The number of promoted electrons in nitrate from energy bounds alone

Nitrate, NO₃⁻, is trigonal planar, in the yz plane with one bond along z. It has N–O = 1.25 Å. Ĥ is the Coulomb Hamiltonian of 24 electrons (8 more are frozen) in 14 orbitals: 3a₁′² 2e′⁴ 4a₁′² 1a₂″² 3e′⁴ 4e′⁴ 1e″⁴ 1a₂′² of Hartree–Fock (RHF) in aug-cc-pVDZ, and the lowest 2 of the 4 virtual combinations closest to the STO-3G space. Its rounded integrals define a finite-basis problem, not the continuum one. Energies are in mEh, with totals counted from E(RHF) = −278.975 Eh. The Fock levels are 3a₁′ −1409 (54% on O), 2e′ −1151 (71% on O), 4a₁′ −643 (86% on O), 1a₂″ −517 (51% on N), 3e′ −516 (78% on O), 4e′ −296 (99% on O), 1e″ −243 (100% on O), 1a₂′ −227 (100% on O), 2a₂″ 399 (51% on O) and 5a₁′ 770 (60% on O). Percentages are uncertified weights of orbitals on sets of like atoms and, below, of vectors in excitations i → a of the RHF determinant (only the largest are listed).

ψ is the lowest of 861 ¹A₁ states (in C₂v), and A is the number of promoted electrons, the total occupation of the orbitals that RHF leaves empty. Operators are projected on these states. Enclose ⟨A⟩ in ψ from the concavity of the lowest energy of Ĥ + λA, using a sharp floor under the second level and these trial states, found anew at each λ in fixed orbitals: Ritz vectors in the Hartree–Fock determinant's Krylov spaces. Bounds are rounded outwards. Widths are taken from the printed bounds; other table entries, intermediate steps and diagnostics use unrounded values.

As exceptions, the worked example's bounds on ⟨A⟩, its δ, each λ* and ratios quoted in the text come from the printed numbers. The Ritz bound U is rounded up, and Temple's L down.

The RHF value is 0. A's spectrum lies between A₋ = 0 and A₊ = 4. With ψ as a trial state, the lowest ¹A₁ level of Ĥ + λA obeys E₀(λ) ≤ E₀(0) + λ⟨A⟩. So ⟨A⟩ is enclosed by a Ritz bound U ≥ E₀(0) and Temple's L = E − σ²/(β − E) ≤ E₀(±λ), where E and σ are a trial state's mean energy and spread. β is the second level (at λ = 0, 83% 1e″ → 2a₂″) rounded down, and is proved by an untimed Cholesky factorization after lifting the lowest state. λ is in mEh.

Krylov 6 (6 functions) has U = −69.749. At λ = 100, L = −61.4377 − 11.888²/(379 + 61.4377) ≈ −61.759, so ⟨A⟩ ≥ (−61.759 + 69.749)/100 ≈ 0.079. At λ = −50, L = −74.9624 − 18.514²/(209 + 74.9624) ≈ −76.170, so ⟨A⟩ ≤ (−69.749 + 76.170)/50 ≈ 0.129.
λ | E | σ | β | L | ⟨A⟩
−200 | −98.196 | 34.3 | 26 | −107.686 | ≤ 0.190
−100 | −81.173 | 22.2 | 150 | −83.307 | ≤ 0.136
−50 | −74.962 | 18.5 | 209 | −76.170 | ≤ 0.129
−20 | −71.732 | 16.8 | 243 | −72.624 | ≤ 0.144
−10 | −70.725 | 16.2 | 255 | −71.534 | ≤ 0.179
0 | −69.749 | 15.7 | 266 | −70.487 | –
20 | −67.887 | 14.8 | 289 | −68.502 | ≥ 0.062
50 | −65.296 | 13.6 | 323 | −65.772 | ≥ 0.079
100 | −61.438 | 11.9 | 379 | −61.759 | ≥ 0.079
200 | −55.059 | 9.41 | 489 | −55.223 | ≥ 0.072
500 | −42.332 | 5.54 | 811 | −42.369 | ≥ 0.054

Summed over excited states, the uncertified curvature −E₀″(0) is χ = 2×0.146²/570 (72% 1a₂″ → 2a₂″) + 2×0.140²/986 (46% 4e′ 1e″ → 2a₂″ 5a₁′) + 2×0.208²/1178 (58% 1a₂″² → 2a₂″²) + 2×0.0957²/1699 (18% 4a₁′ 1a₂″ → 2a₂″ 5a₁′) + … ≈ 0.000313. If the uncertainty δ = U − L(0) = 0.738 and χ stayed constant, ±λ would give a width of 2δ/λ + χλ, which is least, 0.043, at λ* = √(1.476/0.000313) ≈ 69. Of the actual 0.050, rounding aside, about 46% comes from the errors of L, 45% from curvature and the rest from the error of U. Upper bounds E cannot replace L: doing so at λ = ±5 would claim [0.09527, 0.09677], and miss the true 0.09716.

For each trial space, trying round λ in a range set by λ*, the excitation gap and A's spread, and with the width in units of 0.0972, the distance from RHF's 0 to the uncertified true 0.0972:
trial | dimension | ms each | δ | λ* | best λ tried | lower | upper | width
RHF | 1 | <0.1 | 450 | 1700 | 1000, −100 | A₋ | A₊ | 41
Krylov 2 | 2 | 0.6 | 70 | 670 | 1000, −100 | 0.0 | 1.4 | 14
Krylov 4 | 4 | 1 | 5.7 | 190 | 200, −100 | 0.06 | 0.25 | 2.0
Krylov 6 | 6 | 2 | 0.74 | 69 | 100, −50 | 0.079 | 0.129 | 0.51
Krylov 8 | 8 | 2 | 0.068 | 21 | ±20 | 0.091 | 0.105 | 0.14
Krylov 12 | 12 | 3 | 0.00011 | 0.84 | ±1 | 0.09689 | 0.09744 | 0.0057

From Krylov 6 to Krylov 12, δ shrinks 6700-fold and the width 91-fold. Every other configuration has A ≥ 1, so the RHF determinant has a weight of at least 0.90256 in ψ. The largest changes of occupation from RHF are 1a₂″ −0.020, 4e′ −0.008, 1e″ −0.049, 2a₂″ +0.070 and 5a₁′ +0.027 (uncertified).

Varying N–O, with new orbitals but λ kept near its best value above, Krylov 12 gives:
N–O | RHF value | β − U | δ | λ | lower | upper
1.10 Å | 0 | 480 | 3.7×10⁻⁵ | ±1 | 0.05384 | 0.05406
1.25 Å | 0 | 336 | 0.00011 | ±1 | 0.09689 | 0.09744
1.50 Å | 0 | 190 | 0.0045 | ±2 | 0.1923 | 0.1988
1.70 Å | 0 | 149 | 0.018 | ±5 | 0.201 | 0.217
2.00 Å | 0 | 189 | 0.012 | ±5 | 0.0808 | 0.0893

So ⟨A⟩ is higher at 1.70 Å than at any other value shown.